Second-order bounds on the dipole moment μ_z of 1,3-dimethylimidazolium

1,3-Dimethylimidazolium, C₅H₉N₂⁺, has the SMILES Cn1cc[n+](C)c1, whose order numbers its heavy atoms. Its heavy atoms are held planar, with these (x, y, z) in Å and their images under x → −x and y → −y: C1 (0, −2.48, −0.46), N2 (0, −1.09, 0.01), C3 (0, −0.68, 1.33), C7 (0, 0, −0.77), H on C1 (−0.89, −2.99, −0.09), H on C1 (0, −2.49, −1.55). The other hydrogens lie on the outer bisectors, with C–H = 1.09 Å. π means odd in x. Ĥ is the Coulomb Hamiltonian of 8 of its 10 valence π electrons (44 electrons in all are frozen) in 8 orbitals: π₂² π₃² π₄² π₅² of Hartree–Fock (RHF) in cc-pVDZ, and the 4 virtual π combinations closest to the STO-3G space. Its rounded integrals define a finite-basis problem, not the continuum one. Energies are in Eh, with totals counted from E(RHF) = −303.294 Eh. The Fock levels are π₂ −0.785 (32% on H), π₃ −0.715 (36% on H), π₄ −0.595 (33% each on N2 and N5), π₅ −0.523 (35% each on C3 and C4), π₆ 0.048 (53% on C7), π₇ 0.118 (44% each on C3 and C4), π₈ 0.472 and π₉ 0.472. Percentages are uncertified weights of orbitals on atoms (all H together) and, below, of vectors in excitations i → a of the RHF determinant (only the largest are listed).

ψ is the lowest of 900 ¹A₁ states (in C₂v), and A is the dipole moment μ_z, Σqz over all charges q, about the centre of nuclear charge (in D). Operators are projected on these states. Enclose ⟨A⟩ in ψ with a width quadratic in the error of the trial states φ: the normalized Møller–Plesset wavefunctions through a given order. A sharp floor under the second level may be used. Bounds are rounded outwards. Widths are taken from the printed bounds; other table entries, intermediate steps and diagnostics use unrounded values.

As exceptions, shares of the width and ratios quoted in the text come from the printed numbers. The bound s on the sine of φ's angle to ψ is rounded up.

The one-electron matrix of A has the rounded eigenvalues −5.94, −5.07, 0.43, 0.7, 0.74, 2.3, 2.9, 3.72, and the frozen electrons add 0.05. Filling the unrounded ones from either end with 4 pairs gives A₋ = −19.8 ≤ A ≤ A₊ = 19.4. The second ¹A₁ level (73% π₅ → π₆), rounded down, is β = 0.274. A verified Cholesky factorization of Ĥ − β plus a rank-one term proves that only ψ lies below it (this step needs the whole matrix, and is not timed below). Let E and a be the means in φ, r = (Ĥ − E)φ, σ = ‖r‖ and f = (A − a)φ. By Temple and Eckart, the sine of φ's angle to ψ is at most s = σ/√(σ² + (β − E)²).

For x ⊥ φ, subtracting [Ĥ, |x⟩⟨φ| − |φ⟩⟨x|] from A leaves ⟨A⟩ unchanged since ψ is an eigenstate (the hypervirial theorem). In φ, the mean becomes a′ = a − 2⟨r, x⟩ and the spread ρ = ‖f − Kx‖, where K is Ĥ − E projected off φ. Splitting ψ along and across φ then puts ⟨A⟩ between a′ ∓ 2sρ + s²(A∓ − a′ ∓ 2σ‖x‖), and solving Kx ≈ f removes the term linear in s.

Order 3 has E = −0.0481 and σ = 0.01365, so s = 0.01365/√(0.01365² + 0.3221²) ≈ 0.0424. It has a = −0.8924, ‖f‖ = 4.675 and ⟨r, f⟩ = −0.00273. On f, K has mean 0.53924 and root mean square 0.58391, so the best multiple is x = (0.53924/0.58391²) f = 1.58 f, with ρ = 4.675×√(1 − (0.53924/0.58391)²) ≈ 1.79. With x minimizing ρ among m vectors f, Kf, …:
m | ms | ρ | ‖x‖ | a′ | 2sρ | lower | upper
0 | – | 4.68 | 0 | −0.8924 | 0.396 | −1.33 | −0.46
1 | 4 | 1.79 | 7.39 | −0.8838 | 0.152 | −1.07 | −0.69
2 | 16 | 0.654 | 9.73 | −0.8779 | 0.0554 | −0.97 | −0.78
4 | 30 | 0.268 | 10.2 | −0.8776 | 0.0227 | −0.94 | −0.81
8 | 46 | 0.0243 | 10.4 | −0.8774 | 0.00206 | −0.914 | −0.838
16 | 70 | 0.000105 | 10.4 | −0.8775 | 8.89×10⁻⁶ | −0.912 | −0.840

At m = 8 the bounds are −0.8774 − 0.00206 − 0.00179×(18.92 + 0.28) and −0.8774 + 0.00206 + 0.00179×(20.28 + 0.28). The two terms in ρ are then 5.4% of the width, against 91% at m = 0. The last x is 73% π₅ → π₆ and 14% π₄ → π₇, and its largest contributions to a′ − a are −0.0070 (π₅² → π₇²), 0.0035 (π₄ π₅ → π₆ π₇) and 0.0034 (π₅ → π₆).

Diagonalization gives −0.87763, from which these errors are counted. Each row uses the first m within 15% of its best width, and the last column divides its width by 0.113, the distance from RHF's −0.991 to the uncertified true −0.878 (A₋ or A₊ marks a bound no better than that):
φ | dimension | σ | s | error of a | of the last a′ | width at m = 0 | m used | lower | upper | relative width
RHF | 1 | 0.234 | 0.649 | −0.11 | 0.013 | 31 | 2 | −13 | 12 | 220
order 1 | 81 | 0.0778 | 0.239 | −0.095 | 0.0058 | 6.9 | 4 | −2.3 | 0.6 | 26
order 2 | 611 | 0.0317 | 0.0980 | −0.040 | 0.00074 | 2.3 | 8 | −1.08 | −0.66 | 3.7
order 3 | 891 | 0.0136 | 0.0424 | −0.015 | 8.2×10⁻⁵ | 0.87 | 8 | −0.914 | −0.838 | 0.67
order 4 | 900 | 0.00596 | 0.0185 | −0.0057 | 9.6×10⁻⁶ | 0.37 | 8 | −0.885 | −0.869 | 0.14
order 6 | 900 | 0.00112 | 0.00349 | −0.0012 | 1.6×10⁻⁷ | 0.066 | 16 | −0.87786 | −0.87737 | 0.0043

From order 1 to order 6, s falls 68-fold, the plain width 100-fold and the corrected one 5900-fold. The RHF value, −0.990659, is first excluded by order 3, and order 6 proves that correlation in this space raises ⟨A⟩ by 0.11279 to 0.11329 D. ⟨A⟩ is negative, as order 2 is the first to prove. Of the uncertified shift, 0.113, changes of occupation (chiefly π₃ −0.012, π₄ −0.022, π₅ −0.049, π₆ +0.034 and π₇ +0.043) supply 0.001. The other 0.112 is off-diagonal, A_pq times the density matrix, with its largest terms from π₅–π₆ (2×2.70×0.0124 ≈ 0.067) and π₃–π₅ (2×2.15×0.00438 ≈ 0.019).